Sums of squares for the gap of a qubit chain with a matrix-product ground state

On an infinite chain with the states |0⟩, |1⟩, Ω has amplitudes ⋯A(s₁)A(s₂)⋯, where
A(0) = [[0,1], [0,−2]]
A(1) = [[3,3], [−1,0]]
In H = Σhᵢ, each h projects 3 adjacent sites on the kernel of their density matrix in Ω. Bound the bulk gap Δ.

All bounds are rounded outwards (lower ones down, upper ones up). The percentage width comes from the printed bounds, as does the percentage after “at least”, which is rounded down.

The entries of A(s₁)A(s₂)A(s₃) give the 3-site states that occur in Ω:
(1,1): 2|001⟩ − 3|011⟩ + 3|101⟩ + 9|111⟩
(1,2): 4|000⟩ − |010⟩ − 3|011⟩ + 6|100⟩ − 12|110⟩ + 18|111⟩
(2,1): −4|001⟩ + 6|011⟩ + |101⟩ − 6|111⟩
(2,2): −8|000⟩ + 2|010⟩ + 6|011⟩ + 2|100⟩ + 3|110⟩ − 9|111⟩
They span 4 of 8 dimensions. Products of length 2 span all 2×2 matrices and 3 sites have exactly 4 zero-energy states. So on any longer stretch those differ only by their end indices, and Ω is the infinite chain's only one. The range of h is the orthogonal complement, spanned by these vectors:
|000⟩ + 4|010⟩
|000⟩ + 3|001⟩ − 2|010⟩ + 2|011⟩
|000⟩ − 2|010⟩ + 3|100⟩ + 2|110⟩
|000⟩ + 3|001⟩ + |010⟩ − 7|011⟩ + 3|100⟩ + 12|101⟩ − 7|110⟩ − 7|111⟩

The transfer map E(X) = ΣA(s)XA(s)ᵀ is [[9,9,9,10], [−3,0,−3,−2], [−3,−3,0,−2], [1,0,0,4]] on X₁₁,X₁₂,X₂₁,X₂₂. From (x − 3)(x − 6)(x² − 4x + 17) = 0 its top eigenvalue is λ = 6, with left eigenvector L = [[1,1], [1,3]] and right R = [[18,−8], [−8,9]]. The next in modulus is 4.123e^(±0.34πi), so the correlation length is 2.67.

One site has density matrix [[81,−43], [−43,93]]/174. A single mode Σₓe^(ikx)(Oₓ − ⟨O⟩)Ω is orthogonal to Ω, so Δ is at most its energy f/S, where f and S are the Fourier sums over all x of ⟨O₀†HOₓ⟩ and of the connected Cₓ = ⟨O₀†Oₓ⟩. Cₓ and S come from unrounded values. Leaving out each O that repeats a bound:
O | ⟨O⟩ | C₀, C₁, C₂ | f | k | S | Δ ≤
|0⟩⟨0| | 27/58 | 837/3364, 315/3364, 21/6728 | 0.2355 − 0.01203 cos k − 0.008641 cos 2k | π/3 | 0.5101 | 0.459
|0⟩⟨1| | −43/174 | 0.473, 7/30276, −0.0188 | 0.7268 − 0.3384 cos k + 0.07363 cos 2k | π/3 | 0.5212 | 1.000
|1⟩⟨0| | −43/174 | 0.404, 7/30276, −0.0188 | 0.665 − 0.206 cos k − 0.0240 cos 2k | 0 | 0.384 | 1.14
Optimizing a plane wave of one tensor B that replaces the A's on 1, 2, 3, 4, 5, 6 sites (4, 8, 16, 32, 64, 128 parameters, 0.1 s) gives Δ ≤ 0.1183, 0.1167, 0.1165, 0.1164, 0.1164, 0.1164 at k = π/3.

A short certificate, checked exactly, is M = 0.12{h₁,h₂} + 0.38{h₂,h₃} + 0.384{h₃,h₄} + 0.116{h₄,h₅} + 0.25{h₁,h₃} + 0.5{h₂,h₄} + 0.25{h₃,h₅} + 0.5{h₁,h₄} + 0.5{h₂,h₅} + {h₁,h₅} + 0.08h₁ + 0.24h₂ + 0.33h₃ + 0.24h₄ + 0.08h₅ ≥ 0, with h² = h. The anticommutators have total weight 1 at each distance up to 4, as in H², and farther terms commute and have products ≥ 0. So the translates of M add up to at most H² − 0.03H, and Δ ≥ 0.03.

Lower bounds. Let εₘ be the least nonzero level of m consecutive terms with open ends. Terms more than 2 apart commute, so their products are ≥ 0, and ‖h‖ ≤ 1. Squaring the block and adding its translates, as Knabe did, then gives Δ ≥ (mεₘ − 2²)/(m − 2), which no length below makes positive. More flexibly, a semidefinite program makes Σᵢⱼhᵢhⱼ/(m − |i − j|) − γΣhᵢ/m + Y⊗1 − 1⊗Y ≥ 0 on the block, where Y acts on the excited states of m − 1 terms, within each class of strings that they connect. Over all translates Y cancels and only distant products are missing, so H² ≥ γH and Δ ≥ γ.
m | largest matrix | εₘ ≥ | unknowns in Y | γ | seconds
3 | 32 | 0.2223 | 78 | 0.0917 | 0.03
4 | 64 | 0.1954 | 406 | 0.1088 | 0.1
5 | 128 | 0.1900 | 1830 | 0.1131 | 3
6 | 256 | 0.1643 | 7750 | 0.1139 | 82
7 | 512 | 0.1558 | – | not run | 0.2

What mattered at m = 5. Each version of that inequality is limited by a worst block state (uncertified), whose products at distance 0, 1, … add up to about the best γ, in units of its energy. With Y = 0 it has 16, 32, 4, 32, 16% of its energy on successive terms, whereas Y forces equal shares.
version | products by distance | γ
Y = 0 | 1.000, −0.725, −0.365, 0.002, 0.0001 | none
no products beyond distance 2 | 1.0000, −0.6808, −0.2214 | 0.0977
full | 1.000, −0.641, −0.252, 0.005, 0.001 | 0.1131

So 0.1139 ≤ Δ ≤ 0.1164, a width of 2.1% of the upper bound. The level ε₇ exceeds Δ by at least 33%. A ring of 14 sites has gap 0.125 (uncertified), but these bounds are for the infinite chain.